First stop band for sound in a laminate of three layers

Longitudinal waves cross an infinite laminate of period 1, obeying −(p u′)′ = λ w u with λ = (2πν)². Its layers have thicknesses d = 0.2, 0.3 and 0.5, moduli p = 10, 5 and 50, and densities w = 1.5, 8 and 1.5. Bound the frequencies ν₁ and ν₂ at the edges of the first gap.

Bounds are rounded outwards (lower ones down, upper ones up). Percentages come from the printed numbers, and those after “at least” are rounded down.

The edges are the two lowest antiperiodic eigenvalues λⱼ = 1/xⱼ, and by Hadamard's theorem the period's transfer matrix has (2 + tr T)/4 = Π(1 − λxⱼ). A layer with r = d/p, m = wd and φ² = λrm multiplies (u, pu′) by [[cos φ, r sin φ/φ], [−λm sin φ/φ, cos φ]]. The running product T is a power series with exact rational coefficients, shown here cut short and rounded:

through layer | r | m | T₁₁ | T₁₂ | T₂₁ | T₂₂
1 | 0.02 | 0.3 | 1 − 0.003λ + 0.0000015λ² | 0.02 − 0.00002λ | −0.3λ + 0.0003λ² | 1 − 0.003λ + 0.0000015λ²
2 | 0.06 | 2.4 | 1 − 0.093λ + 0.0015315λ² | 0.08 − 0.00308λ | −2.7λ + 0.0867λ² | 1 − 0.123λ + 0.0022815λ²
3 | 0.01 | 0.75 | 1 − 0.12375λ + 0.0027833λ² | 0.09 − 0.0046225λ | −3.45λ + 0.16751λ² | 1 − 0.18675λ + 0.0051301λ²

The full, unrounded product has
(2 + tr T)/4 ≈ 1 − 0.077625 λ + 0.001978359 λ² − 1.984248×10⁻⁵ λ³ + 1.056464×10⁻⁷ λ⁴ − 3.483754×10⁻¹⁰ λ⁵ + …

The xⱼ are the Green's operator's eigenvalues, all positive, and Newton's identities give its traces sₙ = Σ xⱼⁿ:
s₁ = Σr Σm/4 = 0.09×3.45/4 = 0.077625
s₂ ≈ 0.077625 s₁ − 0.001978359 × 2 ≈ 0.002068923
s₃ ≈ 0.077625 s₂ − 0.001978359 s₁ + 1.984248×10⁻⁵ × 3 ≈ 6.655747×10⁻⁵
s₄ ≈ 0.077625 s₃ − 0.001978359 s₂ + 1.984248×10⁻⁵ s₁ − 1.056464×10⁻⁷ × 4 ≈ 2.191138×10⁻⁶
s₅ ≈ 0.077625 s₄ − 0.001978359 s₃ + 1.984248×10⁻⁵ s₂ − 1.056464×10⁻⁷ s₁ + 3.483754×10⁻¹⁰ × 5 ≈ 7.300616×10⁻⁸

Since x₁ ≤ s₁, ν₁ ≥ 0.571 (Lyapunov, Krein). The ratio sₙ/sₙ₋₁ bounds x₁ from below, being a weighted mean of the xⱼ. Likewise the roots of (s₃ − xs₂)(s₅ − xs₄) = (s₄ − xs₃)² are Ritz values, and bound x₁ and x₂ from below. From these s₂ to s₅, x² − 0.0503634x + 0.000561123 ≈ 0, so x₁ ≥ 0.033725 and x₂ ≥ 0.0166. Each leaves less of s₅ for the other: x₁⁵ + x₂⁵ ≤ s₅, with x₂ ≤ x₁, gives x₁ ≤ 0.037253 and x₂ ≤ 0.0312. The exact traces confirm all four. Without rounding, in terms of ν = 1/(2π√x), and ending at other traces, against a true gap of about 0.10414 (uncertified, from the roots of 2 + tr T):

last trace | ν₁ | ν₂ | share of the gap proved
1 | ≥ 0.571 | ≥ 0.807 | none
2 | [0.746, 0.975] | ≥ 0.887 | none
3 | [0.790, 0.888] | ≥ 0.887 | none
4 | [0.811, 0.876] | [0.894, 2.678] | 17.3%
5 | [0.824, 0.867] | [0.901, 1.234] | 32.6%
6 | [0.840, 0.853] | [0.926, 0.983] | 70.1%
7 | [0.8452, 0.8468] | [0.9455, 0.9541] | 94.8%
8 | [0.84582, 0.84599] | [0.9494, 0.9506] | 99.3%
9 | [0.845888, 0.845906] | [0.94995, 0.95011] | 99.9%

Nine traces take 23 ms and forbid 0.845906 < ν < 0.94995, a band 12% as wide as its central frequency. By their upper bounds, the two edges supply at least 45% and 36% of s₁, and 66% and 33% of s₃. The travel time is Σ√(rm) ≈ 0.07746 + 0.3795 + 0.08660, so Bragg's condition gives ν ≈ 0.920, inside the gap.